The one-dimensional exponential model of [H–He–H–He–H]³⁺

Four electrons on a continuous line repel by w(r) = exp(−r/3), in atomic units. Fixed nuclei of charges 1, 2, 1, 2 and 1 at x = −3, −1.5, 0, 1.5 and 3 attract each with v(x) = −exp(−|x + 3|/3) − 2 exp(−|x + 1.5|/3) − exp(−|x|/3) − 2 exp(−|x − 1.5|/3) − exp(−|x − 3|/3). E is the lowest singlet, and E′ the lowest triplet. Nuclear repulsion is not included.

Bounds, including those on v, orbital energies and Onsager's cost, are rounded outwards (lower ones down, upper ones up). Gaps and the percentage recovered come from the printed numbers.

Cutting the line at ±9 with Neumann conditions can only lower E, and v ≥ −0.429 outside. With one, two, three or four electrons out there, their repulsion dropped and the rest bounded as below, the energy is at least −9.680 − 0.429 = −10.109, −7.197 − 2 × 0.429 = −8.055, −3.925 − 3 × 0.429 = −5.212 or −4 × 0.429 = −1.716. So a lower bound for |x| < 9 holds on the whole line, up to −10.109.

At the nuclei, v(0) = −exp(−1) − 2 exp(−0.5) − 1 − 2 exp(−0.5) − exp(−1) = −4.162, v(1.5) = −exp(−1.5) − 2 exp(−1) − exp(−0.5) − 2 − exp(−0.5) = −4.172 and v(3) = −exp(−2) − 2 exp(−1.5) − exp(−1) − 2 exp(−0.5) − 1 = −3.163. Inside the cuts, orbitals 1 to 6 have energies of at least −3.925, −3.503, −2.964, −2.468, −2.026, −1.572. Dropping w gives E ≥ −2 × 3.925 − 2 × 3.503 = −14.856.

Onsager: w is positive definite, so the four electrons with countercharges 0.5, 1, 0.9, 1 and 0.5 at −3, −1.5, 0, 1.5 and 3 have energy ≥ 0, self-terms included. In place of their repulsion, v becomes −0.5 exp(−|x + 3|/3) − exp(−|x + 1.5|/3) − 0.1 exp(−|x|/3) − exp(−|x − 1.5|/3) − 0.5 exp(−|x − 3|/3), at a cost of ½(4 + 0.5² + 1² + 0.9² + 1² + 0.5²)w(0) + 2.8w(1.5) + 1.9w(3) + w(4.5) + 0.25w(6) ≤ 6.310. The new levels inside the cuts give E ≥ −2 × 1.628 − 2 × 1.381 − 6.310 = −12.328, recovering 79% of w's effect (about 3.21).

A preliminary trial state gives E ≤ −11.64. Bazley's inequality w ≥ P[P(w + c)⁻¹P]⁻¹P − c holds for any projection P and shift c > 0. If P keeps the orbital products with energy under the cutoff −11.64 + 6c, all others stay at or above −11.64, and a finite matrix gives the bound. Projected singly, the pairs in the orbitals (1,1,2,2), even or odd under exchange, would trade means for harmonic means:
pair | number | ⟨w⟩ | 1/⟨1/(w + 0.1)⟩ − 0.1
(1,1) even | 1 | 0.692 | 0.640
(1,2) odd | 3 | 0.600 − 0.123 ≈ 0.477 | 0.440
(1,2) even | 1 | 0.600 + 0.123 ≈ 0.723 | 0.678
(2,2) even | 1 | 0.577 | 0.479
First order is about −14.856 + 0.692 + 3 × 0.477 + 0.723 + 0.577 ≈ −11.433. The cutoff −11.04 keeps 78 singlets and gives −11.651. The best trial state's main configurations in the first eight orbitals have these uncertified weights.
orbitals | energy | in that matrix's lowest state | in the best trial state
(1,1,2,2) | −2 × 3.925 − 2 × 3.503 = −14.856 | 0.7885 | 0.7871
(1,2,2,3) | −3.925 − 2 × 3.503 − 2.964 = −13.895 | 0.1033 | 0.1030
(1,1,2,4) | −2 × 3.925 − 3.503 − 2.468 = −13.821 | 0.0904 | 0.0914
(1,1,3,3) | −2 × 3.925 − 2 × 2.964 = −13.778 | 0.0090 | 0.0092
(1,2,3,4) | −3.925 − 3.503 − 2.964 − 2.468 = −12.860 | 0.0028 | 0.0027
(1,2,2,5) | −3.925 − 2 × 3.503 − 2.026 = −12.957 | 0.0022 | 0.0023
(1,1,2,6) | −2 × 3.925 − 3.503 − 1.572 = −12.925 | 0.0009 | 0.0009
all others | – | 0.0029 | 0.0034

Rayleigh–Ritz with walls at ±9 gives upper bounds, and gaps are relative to w's effect, 3.21.
c | cutoff | Neumann states | lower | upper | gap | time
0.1 | −11.04 | 78 | −11.6501 | −11.6444 | 0.18% | 50 ms
0.3 | −9.84 | 206 | −11.6476 | −11.6449 | 0.084% | 80 ms
0.7 | −7.44 | 877 | −11.64611 | −11.64511 | 0.031% | 0.40 s
At the fixed cutoff −9.84, c = 0.015 gives −11.6490, c = 0.15 gives −11.6481, c = 0.3 gives −11.6476 and c = 0.33 gives only the omitted states' −9.84 − 6 × 0.33 = −11.82. Altogether −11.64611 ≤ E ≤ −11.64511.

The same method encloses the other state.
state | bound without w (inside the cuts) | main orbitals and weight | lower | upper | minus E
lowest triplet | −14.317 | (1,1,2,3), 80% | −11.28753 | −11.28676 | [0.35758, 0.35935]

Moving the five nuclei gives:
spacings | nuclear repulsion | that plus E | E′ − E
0.5, 0.5, 0.5, 0.5 | 8w(0.5) + 6w(1) + 4w(1.5) + w(2) = 14.0106 | [−0.7976, −0.7958] | [0.6033, 0.6066]
1, 1, 1, 1 | 8w(1) + 6w(2) + 4w(3) + w(4) = 10.5479 | [−2.7022, −2.7008] | [0.4856, 0.4887]
1.5, 1.5, 1.5, 1.5 | 8w(1.5) + 6w(3) + 4w(4.5) + w(6) = 8.087378 | [−3.55874, −3.55773] | [0.35758, 0.35935]
2, 2, 2, 2 | 8w(2) + 6w(4) + 4w(6) + w(8) = 6.2997 | [−3.9772, −3.9749] | [0.2839, 0.2881]
3, 3, 3, 3 | 8w(3) + 6w(6) + 4w(9) + w(12) = 3.9725 | [−4.3148, −4.3115] | [0.2206, 0.2261]
The total falls at each step outwards.